A rotor, row by row in Fourier space

(a) A particle on a ring has H = (p − 1/4)² + V on 2π-periodic functions, with p = −i d/dθ and V = −2 cos θ + (1/2) cos 2θ. Enclose its lowest energy E₀.
(b) As in (a), with V = −10 cos θ + (1/2) cos 2θ.

Bounds are rounded outwards (lower ones down, upper ones up). Gaps and percentages come from the rounded numbers as printed.

(a) On e^(inθ), H has the diagonal dₙ = (n − 1/4)², with −1 at distance 1 and 1/4 at distance 2. For weights wₙ > 0, 2|ab| ≤ ta² + b²/t with t = wₘ/wₙ on each link shows that H ≥ E if (dₙ − E)wₙ ≥ Σ|Hₙₘ|wₘ, summed over m ≠ n, in every row. Start from w = 1 and raise the weights to the least integers that work.

For E = −4/3 the weights are 2, 7, 14, 11, 4 at n = −2, …, 2:
  n = −2: (307/48)·2 = 307/24 ≥ (1 + 7) + (1/4)(1 + 14) = 47/4
  n = −1: (139/48)·7 = 973/48 ≥ (2 + 14) + (1/4)(1 + 11) = 19
  n = 0: (67/48)·14 = 469/24 ≥ (7 + 11) + (1/4)(2 + 4) = 39/2
  n = 1: (91/48)·11 = 1001/48 ≥ (14 + 4) + (1/4)(7 + 1) = 20
  n = 2: (211/48)·4 = 211/12 ≥ (11 + 1) + (1/4)(14 + 1) = 63/4
Further out w = 1, the left side is at least 427/48 and the right at most 8. So E₀ ≥ −4/3 > −1.3334.

For E = −19/15 the weights are 2, 7, 27, 57, 43, 14, 3 at n = −3, …, 3:
  n = −3: (2839/240)·2 = 2839/120 ≥ (1 + 7) + (1/4)(1 + 27) = 15
  n = −2: (1519/240)·7 = 10633/240 ≥ (2 + 27) + (1/4)(1 + 57) = 87/2
  n = −1: (679/240)·27 = 6111/80 ≥ (7 + 57) + (1/4)(2 + 43) = 301/4
  n = 0: (319/240)·57 = 6061/80 ≥ (27 + 43) + (1/4)(7 + 14) = 301/4
  n = 1: (439/240)·43 = 18877/240 ≥ (57 + 14) + (1/4)(27 + 3) = 157/2
  n = 2: (1039/240)·14 = 7273/120 ≥ (43 + 3) + (1/4)(57 + 1) = 121/2
  n = 3: (2119/240)·3 = 2119/80 ≥ (14 + 1) + (1/4)(43 + 1) = 26
Further out w = 1, the left side is at least 3679/240 and the right at most 31/4. So E₀ ≥ −19/15 > −1.2667.

The amplitudes 3, 9, 6, 1 from n = −1 give E₀ ≤ [225/16 + 81/16 + 81/4 + 49/16 − 2(27 + 54 + 6) + (1/2)(18 + 9)]/(9 + 81 + 36 + 1) = −1889/2032 < −0.9296.

So −1.2667 ≤ E₀ ≤ −0.9296, a gap of 59% of the zero-point energy (0.569). Numerically (uncertified) E₀ ≈ −0.93147. On the same scale the lower bounds −1.3334 and −1.2667 miss it by 71% and 59%, and the upper by 0.33%. Weights ignore the links' signs, and so can't pass about −1.2517, the numerical level with every link made negative.

(b) On e^(inθ), H has the diagonal dₙ = (n − 1/4)², with −5 at distance 1 and 1/4 at distance 2.

For E = −17/2 the weights are 2, 4, 8, 11, 10, 6, 3 at n = −3, …, 3:
  n = −3: (305/16)·2 = 305/8 ≥ 5(1 + 4) + (1/4)(1 + 8) = 109/4
  n = −2: (217/16)·4 = 217/4 ≥ 5(2 + 8) + (1/4)(1 + 11) = 53
  n = −1: (161/16)·8 = 161/2 ≥ 5(4 + 11) + (1/4)(2 + 10) = 78
  n = 0: (137/16)·11 = 1507/16 ≥ 5(8 + 10) + (1/4)(4 + 6) = 185/2
  n = 1: (145/16)·10 = 725/8 ≥ 5(11 + 6) + (1/4)(8 + 3) = 351/4
  n = 2: (185/16)·6 = 555/8 ≥ 5(10 + 3) + (1/4)(11 + 1) = 68
  n = 3: (257/16)·3 = 771/16 ≥ 5(6 + 1) + (1/4)(10 + 1) = 151/4
Further out w = 1, the left side is at least 361/16 and the right at most 87/4. So E₀ ≥ −17/2 = −8.5.

For E = −41/5 the weights are 2, 5, 15, 32, 45, 40, 23, 9, 3 at n = −4, …, 4:
  n = −4: (2101/80)·2 = 2101/40 ≥ 5(1 + 5) + (1/4)(1 + 15) = 34
  n = −3: (1501/80)·5 = 1501/16 ≥ 5(2 + 15) + (1/4)(1 + 32) = 373/4
  n = −2: (1061/80)·15 = 3183/16 ≥ 5(5 + 32) + (1/4)(2 + 45) = 787/4
  n = −1: (781/80)·32 = 1562/5 ≥ 5(15 + 45) + (1/4)(5 + 40) = 1245/4
  n = 0: (661/80)·45 = 5949/16 ≥ 5(32 + 40) + (1/4)(15 + 23) = 739/2
  n = 1: (701/80)·40 = 701/2 ≥ 5(45 + 23) + (1/4)(32 + 9) = 1401/4
  n = 2: (901/80)·23 = 20723/80 ≥ 5(40 + 9) + (1/4)(45 + 3) = 257
  n = 3: (1261/80)·9 = 11349/80 ≥ 5(23 + 3) + (1/4)(40 + 1) = 561/4
  n = 4: (1781/80)·3 = 5343/80 ≥ 5(9 + 1) + (1/4)(23 + 1) = 56
Further out w = 1, the left side is at least 2461/80 and the right at most 45/2. So E₀ ≥ −41/5 = −8.2.

The amplitudes 1, 4, 9, 13, 11, 6, 2 from n = −3 give E₀ ≤ [169/16 + 81 + 2025/16 + 169/16 + 1089/16 + 441/4 + 121/4 − 10(4 + 36 + 117 + 143 + 66 + 12) + (1/2)(9 + 52 + 99 + 78 + 22)]/(1 + 16 + 81 + 169 + 121 + 36 + 4) = −12851/1712 < −7.506.

So −8.200 ≤ E₀ ≤ −7.506, a gap of 35% of the zero-point energy (1.98). Numerically (uncertified) E₀ ≈ −7.5225. On the same scale the lower bounds −8.500 and −8.200 miss it by 49% and 34%, and the upper by 0.83%. Weights ignore the links' signs, and so can't pass about −8.145, the numerical level with every link made negative.